The best shape of cluster for the site-dependent Hubbard model on the Tasaki square lattice at n = 4/9

Spin-½ electrons move on an infinite two-dimensional lattice with sites A, B and C in each cell. Each cell's bonds, with the far end's cell offset in brackets, are of two types:
  α (base): A–A(1,0), A–A(0,1), with t = 1
  β (teeth): A–B, A–C, B–A(1,0), C–A(0,1), with t = 2
Coordination numbers are 8 for A, and 2 for B and C.

  H = −Σ_bonds t T_ij + Σ_sites U d_i,

with T_ij = Σ_σ (c†_iσ c_jσ + h.c.), n_i = n_i↑ + n_i↓ and d_i = n_i↑ n_i↓. Here U = −2 on A; U = 2 on B and C. There are n = 4/9 electrons per site, or 4/3 per cell, and e is the ground-state energy per site.

Which of these clusters of five sites gives the highest lower bound on e? Sites are named by position, so B10 is site B of cell (1,0).
  (a) A00 B00 A01 A11 A12
  (b) A00 B00 A01 C10 A11
  (c) A01 C10 A11 B11 C11
  (d) A00 A01 C01 A10 A11
  (e) A01 B01 A02 A10 A11
  (f) A00 B00 C00 A01 A11
  (g) A00 B00 C00 A01 B01
  (h) A01 B01 C10 A11 C11
  (i) A00 B00 C00 A01 A10

Bounds are rounded outwards (lower ones down, upper ones up). Gaps come from the printed numbers.

Averaging a ground state over the lattice's symmetries keeps its energy and gives equivalent terms equal means. The equivalent sites are B ~ C. So if a cluster operator h has the same total coefficient, for each type of term, as one cell of H − μ Σ n_i, then 3e − (4/3)μ = ⟨h⟩, which is at least the lowest level λ of h over all sectors of particle number and Sᶻ. Each bound has its own best μ, and a cluster's means refer to a mixture of the lowest states of h with the right density. A cell has two α bonds and four β bonds, so with the sites numbered as listed, equal weights are:
cluster | bonds | shape | weight of a bond (α, β) | of a site (A, B)
(a) | α 13 34 45, β 12 | path | 2/3, 4 | 1/4, 2
(b) | α 13 35, β 12 45 | path | 1, 2 | 1/3, 1
(c) | α 13, β 23 34 35 | star | 2, 4/3 | 1/2, 2/3
(d) | α 12 14 25 45, β 23 | 4-ring, one dangling site | 1/2, 4 | 1/4, 2
(e) | α 13 15 45, β 12 25 | triangle, two dangling sites | 2/3, 2 | 1/4, 2
(f) | α 14 45, β 12 13 34 | triangle, two dangling sites | 1, 4/3 | 1/3, 1
(g) | α 14, β 12 13 34 45 | triangle, two dangling sites | 2, 1 | 1/2, 2/3
(h) | α 14, β 12 24 34 45 | triangle, two dangling sites | 2, 1 | 1/2, 2/3
(i) | α 14 15, β 12 13 25 34 | two triangles | 1, 1 | 1/3, 1

Upper bounds come from trial states. Uncorrelated sites, filled at random so as to minimize just the on-site terms, have energy −4/9. A Hartree–Fock state with no appreciable local spins and about equal densities on equivalent sites gives e ≤ −2.3518. Separate strips holding 5/6 of the bonds, in matrix-product states of bond dimension 50, give e ≤ −2.1547. A gap is the distance from a lower bound to −2.3518, relative to the energy −4/9 + 2.3518 ≈ 1.9074 gained over the uncorrelated sites.

Each bound is at its best μ. N lists the particle numbers in one optimal mixture, with uncertified probabilities.
cluster | equal weights | optimized weights | gap | N | seconds
(a) | −4.6143 | −3.3958 | 55% | 2 (0.17), 3 (0.13), 4 (0.70) | 0.2
(b) | −3.5491 | −3.3638 | 53% | 2 (0.474), 3 (0.092), 4 (0.434) | 0.1
(c) | −3.4779 | −3.2553 | 47% | 2 (0.644), 3 (0.295), 4 (0.061) | 0.1
(d) | −4.6201 | −3.1830 | 44% | 2 (0.395), 3 (0.072), 4 (0.402), 5 (0.051), 6 (0.080) | 0.2
(e) | −3.5854 | −3.1893 | 44% | 2 (0.18), 3 (0.26), 4 (0.56) | 0.1
(f) | −3.4048 | −3.1816 | 44% | 2 (0.37), 3 (0.40), 4 (0.23) | 0.2
(g) | −3.2816 | −3.2297 | 46% | 2 (0.61), 3 (0.39) | 0.1
(h) | −3.2933 | −3.1805 | 43% | 2 (0.66), 3 (0.28), 4 (0.06) | 0.1
(i) | −3.1414 | −3.0868 | 39% | 2 (0.40), 3 (0.35), 4 (0.25) | 0.1

Cluster (i) is best either way. Here a cluster with more bonds always gives the better optimized bound. Reweighting helps (d) most, by 1.4371.

The weights of (a), at μ = −6.69, round to
  h = −0.8 T_13 − 0.88 T_34 − 0.32 T_45 − 8 T_12 − 0.85 d_1 − 0.77 d_3 − 0.48 d_4 + 0.1 d_5 + 4 d_2 + 5.06 n_1 + 0.88 n_3 + 0.62 n_4 + 0.13 n_5 + 13.38 n_2.
With 0, 1, 2, … electrons the lowest levels are about 0.00, −0.54, −1.263, −1.265, −1.268, −0.88, −0.50, 1.02, 2.27, 20.98, 42.14. The proved minimum gives e ≥ [−1.2685 − 6.69 × 4/3]/3 ≥ −3.3962. A separate certificate, not shown, has less rounded coefficients, and its own minimum over all particle numbers gives −3.3958.

The weights of (h), at μ = −2.06, round to
  h = −2 T_14 − 0.99 T_12 − 1.92 T_24 − 5.09(T_34 + T_45)/2 − 0.23 d_1 − 1.77 d_4 + 1.54 d_2 + 2.46(d_3 + d_5)/2 − 0.5 n_1 + 2.56 n_4 + 1.13 n_2 + 2.99(n_3 + n_5)/2.
The levels are about 0.00, −3.29, −6.795, −6.795, −6.795, −5.08, −3.26, −0.79, 2.00, 8.29, 14.36. The proved minimum gives e ≥ [−6.7953 − 2.06 × 4/3]/3 ≥ −3.1807. A separate certificate with less rounded coefficients gives −3.1805.

For (i), at μ = −3.96, h is the sum over rows of the coefficient times the average of the operators.
operators | equal share | mean at equal shares (uncertified) | optimized coefficient, rounded
T_ij on β bonds, total −8:
  T_12, T_13 | 1/2 | 0.90 | −5.2
  T_25, T_34 | 1/2 | 0.85 | −2.8
d_i on A, total −2:
  d_1 | 1/3 | 0.20 | −1.96
  d_4, d_5 | 2/3 | 0.15 | −0.04
n_i on A, total 3.96:
  n_1 | 1/3 | 0.89 | 3.01
  n_4, n_5 | 2/3 | 0.65 | 0.95
The terms that leave no choice add −2(T_14 + T_15)/2 + 4(d_2 + d_3)/2 + 7.92(n_2 + n_3)/2.
The levels are about 0.00, −1.89, −3.983, −3.980, −3.977, −2.00, −0.14, 4.64, 10.16, 17.79, 25.76. The proved minimum gives e ≥ [−3.9827 − 3.96 × 4/3]/3 ≥ −3.0876. A separate certificate with less rounded coefficients gives −3.0868. Equal weights let ⟨n_1⟩ exceed ⟨n_4⟩ by 0.24, and the optimum brings both to about 0.76.

The gap 0.7350 of (i) splits among the terms of H by the difference of their uncertified means:
term | coefficient per site | mean in the bound | in the best trial state | part of the gap
T_ij on α bonds | −2/3 | 1.06520 | 0.50350 | 0.3745
T_ij on β bonds | −8/3 | 0.85944 | 0.72316 | 0.3634
d_i on A | −2/3 | 0.16081 | 0.16544 | −0.0031
d_i on B and C | 4/3 | 0.01683 | 0.01689 | 0.0001
These approximate parts add up to 0.7349.

Two shapes can share H, each adding its own λ. Pairing (i) with (d) gives −3.0060, and pairing it with (a), (b), (c), (e), (f), (g) or (h) gains nothing at this precision.

Result: −3.0060 ≤ e ≤ −2.3518, a gap of 34%. The lower bound comes from pairing (i) with (d), by a separate certificate that is not shown.

With U set to zero, the optimized bounds become (a) −3.3050, (b) −3.2756, (c) −3.1635, (d) −3.1090, (e) −3.1173, (f) −3.1129, (g) −3.1519, (h) −3.0986 and (i) −3.0209, so the lead is unchanged.